Which solvable potential comes closest to the Gaussian well?

In the continuum in three dimensions, H = −∇² + V(r) (ħ = 1, mass ½), with V(r) = −150e^(−r²). With n radial nodes, bound the levels (n = 0, ℓ = 1), (n = 1, ℓ = 0), (n = 1, ℓ = 1) and (n = 2, ℓ = 0) by pointwise comparison with solvable potentials. Errors, in brackets, are relative to the binding energy.

Bounds are rounded outwards (lower ones down, upper ones up). Errors and the gap come from the printed numbers.

Let U be V plus the centrifugal term. If U − W ≥ c everywhere, min–max puts each level above c plus W's level, and U − W ≤ c puts it below. Each c is proved in interval arithmetic, for rounded parameters. Only some of the forms tried are listed. On each side the last is the best, leaving aside any that barely improves on a simpler one. Errors are measured from the middle of the node count's interval.

For n = 0, ℓ = 1, U = −150e^(−r²) + 2/r², and a validated node count gives −93.289 < E < −93.288.
- The Coulomb form, W = s(s − 1)/r² − b/r, has the level −b²/(2n + 2s)². With s = 2 and b = 19: W = 2/r² − 19/r and U − W ≥ −80.51, tightest at r ≈ 0.42. Adding −(19/4)² ≈ −22.56 gives E ≥ −103.1 (11%).
- The Pöschl–Teller form, W = α²s(s − 1)/sinh²(αr) − α²b(b + 1) sech²(αr), has the level −α²(b − s − 2n)² if b > s + 2n. With α = 1.1, s = 2 and b = 10.3: W = 2.42/sinh²(1.1r) − 140.8319 sech²(1.1r) and U − W ≥ −10.512, tightest at r ≈ 0.49. Adding −(1.1·8.3)² ≈ −83.357 gives E ≥ −93.87 (0.62%).
- From below, the search found no gain from moving s away from 2 in the Coulomb form.
- The oscillator form, W = s(s − 1)/r² + b²r², has the level b(4n + 2s + 1). With s = 2 and b = 10.9: W = 2/r² + 118.81r² and U − W ≤ −146.5, tightest at r ≈ 0.48. Adding 10.9·5 ≈ 54.50 gives E ≤ −92.0 (1.4%).
- Pöschl–Teller, with α = 0.9, s = 2 and b = 14.7: W = 1.62/sinh²(0.9r) − 186.9399 sech²(0.9r) and U − W ≤ 37.48, tightest at r = 0. Adding −(0.9·12.7)² ≈ −130.645 gives E ≤ −93.16 (0.14%).
- From above, the search found no gain from moving s away from 2 in the oscillator form.
The gap is 0.76%. This is how far the two best curves lie from U:
r | 0.19 | 0.3 | 0.45 | 0.63 | 0.82
probability inside r | 2% | 14% | 49% | 85% | 98%
Pöschl–Teller, below | 1.49 | 0.76 | 0.05 | 0.53 | 3.01
Pöschl–Teller, above | 0.05 | 0.09 | 0.12 | 0.12 | 0.34

For n = 1, ℓ = 0, U = −150e^(−r²), and a validated node count gives −74.113 < E < −74.112.
- Coulomb, with s = 1 and b = 18.9: W = −18.9/r and U − W ≥ −80.75, tightest at r ≈ 0.42. Adding −(18.9/4)² ≈ −22.33 gives E ≥ −103.1 (39%).
- Pöschl–Teller, with α = 1.1, s = 1 and b = 10.5: W = −146.1075 sech²(1.1r) and U − W ≥ −7.45, tightest at r ≈ 0.57. Adding −(1.1·7.5)² ≈ −68.06 gives E ≥ −75.6 (2.0%).
- Oscillator, with s = 1 and b = 10.3: W = 106.09r² and U − W ≤ −142.83, tightest at r ≈ 0.59. Adding 10.3·7 ≈ 72.10 gives E ≤ −70.7 (4.6%).
- Pöschl–Teller, with α = 0.91, s = 1 and b = 14.4: W = −183.639456 sech²(0.91r) and U − W ≤ 33.64, tightest at r = 0. Adding −(0.91·11.4)² ≈ −107.6199 gives E ≤ −73.97 (0.19%).

For n = 1, ℓ = 1, U = −150e^(−r²) + 2/r², and a validated node count gives −55.680 < E < −55.679.
- Coulomb, with s = 2 and b = 34.2: W = 2/r² − 34.2/r and U − W ≥ −48.74, tightest at r ≈ 0.53. Adding −(34.2/6)² ≈ −32.49 gives E ≥ −81.3 (46%).
- Pöschl–Teller, with α = 1.1, s = 2 and b = 10.8: W = 2.42/sinh²(1.1r) − 154.2024 sech²(1.1r) and U − W ≥ −1.52, tightest at r ≈ 0.68. Adding −(1.1·6.8)² ≈ −55.95 gives E ≥ −57.5 (3.3%).
- Oscillator, with s = 2 and b = 9.67: W = 2/r² + 93.5089r² and U − W ≤ −137.69, tightest at r ≈ 0.69. Adding 9.67·9 ≈ 87.03 gives E ≤ −50.6 (9.1%).
- Pöschl–Teller, with α = 0.93, s = 2.01 and b = 13.9: W = 1.75583349/sinh²(0.93r) − 179.129439 sech²(0.93r) and U − W ≤ 29.067, tightest at r ≈ 0.81. Adding −(0.93·9.89)² ≈ −84.598 gives E ≤ −55.53 (0.27%).

For n = 2, ℓ = 0, U = −150e^(−r²), and a validated node count gives −40.197 < E < −40.196.
- Pöschl–Teller, with α = 1.1, s = 1 and b = 10.9: W = −156.9491 sech²(1.1r) and U − W ≥ −0.65, tightest at r ≈ 0.72. Adding −(1.1·5.9)² ≈ −42.12 gives E ≥ −42.8 (6.5%).
- Oscillator, with s = 1 and b = 9.05: W = 81.9025r² and U − W ≤ −131.46, tightest at r ≈ 0.78. Adding 9.05·11 ≈ 99.55 gives E ≤ −31.9 (21%).
- Pöschl–Teller, with α = 0.94, s = 1 and b = 13.6: W = −175.447616 sech²(0.94r) and U − W ≤ 25.455, tightest at r ≈ 0 and 0.95. Adding −(0.94·8.6)² ≈ −65.351 gives E ≤ −39.89 (0.76%).

By these comparisons, the step from (n = 0, ℓ = 1) up to (n = 1, ℓ = 0) is between 17.5 and 19.9, which proves their order.